Temple's bound for Li₂HeH₄¹¹⁺ as a piece of the body-centred cubic lattice

Nuclei 1–7, of charges 1, 3, 1, 2, 1, 3, 1, are fixed at (0,0,1), (0,2,1), (1,1,0), (1,1,2), (1,3,2), (2,0,1) and (3,1,2), in units of 0.8/√3. An electron in ℝ³, at distances r₁, …, r₇ from them, has H = −½Δ − 1/r₁ − 3/r₂ − 1/r₃ − 2/r₄ − 1/r₅ − 3/r₆ − 1/r₇ in atomic units. We enclose its ground energy E from a trial function's mean ⟨H⟩ and variance σ².

Bounds are rounded outwards (lower ones down, upper ones up), and gaps come from the printed numbers. Each basis's ⟨H⟩ and Eckart's numerator are rounded up, and ρ and Eckart's denominator down.

The point group Cs makes the sites within {2,6} and {5,7} equivalent. The distances, which the sums use unrounded, are
site | to 1 | to 2 | to 3 | to 4 | to 5 | to 6 | to 7 | others' charge/distance, summed | ⟨H⟩ in its 1s orbital
1 | 0 | 0.924 | 0.8 | 0.8 | 1.53 | 0.924 | 1.53 | 11.6 | −8.56
2 | 0.924 | 0 | 0.8 | 0.8 | 0.8 | 1.31 | 1.53 | 9.03 | −13.4
3 | 0.8 | 0.8 | 0 | 0.924 | 1.31 | 0.8 | 1.31 | 12.4 | −8.85
4 | 0.8 | 0.8 | 0.924 | 0 | 0.924 | 0.8 | 0.924 | 12.0 | −12.8
5 | 1.53 | 0.8 | 1.31 | 0.924 | 0 | 1.53 | 1.31 | 10.1 | −7.97

The ground state has no node, so the group leaves it unchanged, and all trial functions below are invariant too. If ρ is at most the next level of that symmetry, then ⟨(H−E)(H−ρ)⟩ ≥ 0, so E ≥ ⟨H⟩ − σ²/(ρ − ⟨H⟩) once ⟨H⟩ < ρ. Birman–Schwinger with N Sturmian shells on each of the 7 sites and a bounded tail certifies these floors under the first three such levels:
N | lowest | second | third | time
2 | −18.5 | −14.8 | −12.4 | 20 ms
4 | −15.4 | −11.0 | −9.94 | 30 ms
6 | −15.2 | −10.6 | −9.77 | 0.1 s
8 | −15.2 | −10.5 | −9.75 | 0.5 s
10 | −15.11 | −10.46 | −9.735 | 2.5 s
So take ρ = −10.5.

As a first trial function u, add up
−e^(−r₁²) + 2e^(−8r₁²);
e^(−rᵢ²) + 10e^(−8rᵢ²) for i = 2,6;
e^(−r₃²) + 3e^(−8r₃²);
3e^(−r₄²) + 9e^(−8r₄²);
−e^(−rᵢ²) + e^(−8rᵢ²) for i = 5,7.
With T = −½Δ and V = T − H, normalized u has ⟨T⟩ = 4.36, ⟨V⟩ = 18.61, ‖Tu‖² = 66.96, 2⟨Tu,Vu⟩ = 233.11 and ⟨V²⟩ = 404.38. So ⟨H⟩ is in [−14.26, −14.25] and σ² = ‖Hu‖² − ⟨H⟩² ≈ 66.96 − 233.11 + 404.38 − 203.24, from unrounded integrals, is at most 35.0, which gives E ≥ −14.26 − 35.0/3.75 ≥ −23.6.

Now give each site Gaussians with exponents 0.2×2.5ʲ, j = 0–31 for s, 1–10 for p, 1–6 for d and 2–4 for f, and keep their combinations of that symmetry; the interval integrals take 17 s. Temple uses the Ritz vector, and Lehmann's bound is Temple's maximized over the basis, which grows in j or in angular momentum, whichever gives the smaller σ². The split is the percentage of σ² within 0.04 of a site, from 0.04 to 0.4, and beyond 0.4 (uncertified).
basis | size | ⟨H⟩ | σ² ≤ | split | Temple | Lehmann | its gap/(−E)
s, j≤3 | 20 | −14.58 | 20.0 | 34/52/14 | −19.5 | −18.3 | 25%
s, j≤6 | 35 | −14.87 | 14.2 | 70/19/11 | −18.2 | −17.1 | 15%
s, j≤10 | 55 | −14.890 | 5.26 | 44/25/31 | −16.09 | −15.83 | 6.2%
sp, j≤10 | 175 | −15.084 | 2.22 | 94/3/3 | −15.57 | −15.45 | 2.4%
sp, j≤15 | 200 | −15.0842 | 0.338 | 67/17/16 | −15.158 | −15.148 | 0.42%
sp, j≤20 | 225 | −15.0842 | 0.137 | 19/41/40 | −15.115 | −15.110 | 0.17%
spd, j≤20 | 339 | −15.08754 | 0.0285 | 81/12/7 | −15.0938 | −15.0932 | 0.038%
spd, j≤25 | 364 | −15.08754 | 0.00877 | 37/40/23 | −15.0895 | −15.0889 | 0.0090%
spdf, j≤25 | 442 | −15.087607 | 0.00286 | 83/10/7 | −15.08824 | −15.08819 | 0.0039%
spdf, j≤31 | 472 | −15.087607 | 0.000714 | 33/41/26 | −15.08777 | −15.08773 | 0.00082%
In the last row Temple's bound is 0.000714/4.59 ≈ 0.00016 under ⟨H⟩, and beats the Sturmian floor −15.11.

Raising the top exponent from 1907 to 186265 divides σ² by 6.6 and lifts Temple's bound by 0.41, while the unrounded ⟨H⟩ moves by 4×10⁻⁵. A missing cusp costs variance in proportion to (charge × ψ)² at the site. The best ψ has |ψ| = 0.43 at {1}, |ψ| = 1.6 at {2,6}, |ψ| = 0.57 at {3}, |ψ| = 1.4 at {4} and |ψ| = 0.22 at {5,7}, which, counting every site, predicts shares of <1%, 85%, 1%, 14% and <1%; within 0.04 of the sites, the row sp, j≤10 has <1%, 85%, 1%, 14% and <1%. In the row s, j≤6, Lehmann's vector cuts Temple's error, measured from −15.087607, 1.5-fold although only 87% of it is the wanted state; 6% is the last row's second Ritz state, at −10.4.

Leaving out some of the 472 functions moves the two unrounded bounds as follows:
left out | ⟨H⟩ rises by | Lehmann falls by
j>10 | 4.2×10⁻⁵ | 0.34
exponents up to 0.5 | 5.5×10⁻⁷ | 3.7×10⁻⁶
p | 0.0032 | 0.041
d | 0.0017 | 0.010
f | 6.2×10⁻⁵ | 0.00071
those on {1} | 0.0011 | 0.020
those on {2,6} | 0.18 | 0.27
those on {3} | 0.0021 | 0.019
those on {4} | 0.037 | 0.052
those on {5,7} | 0.00088 | 0.010

With ρ = −14.8 from N = 2, Temple's last gap would be 0.0025 in place of 0.00016. Ignoring symmetry, ρ couldn't exceed the first excited level, about −12.90 (uncertified), which would widen the gap at least 2.0-fold. Lehmann's method with two levels under ρ = −9.74 gives E ≥ −15.08771. Its floor for the second level of this symmetry, with the second Ritz value, puts that level in [−10.43389, −10.43310], which is [4.65371, 4.65461] above E. By Eckart's inequality, at most (⟨H⟩ − E)/(ρ − E) ≤ 0.00011/4.58 ≤ 2.5×10⁻⁵ of the last Ritz vector's squared norm lies outside the true state. Altogether −15.08771 ≤ E ≤ −15.087607.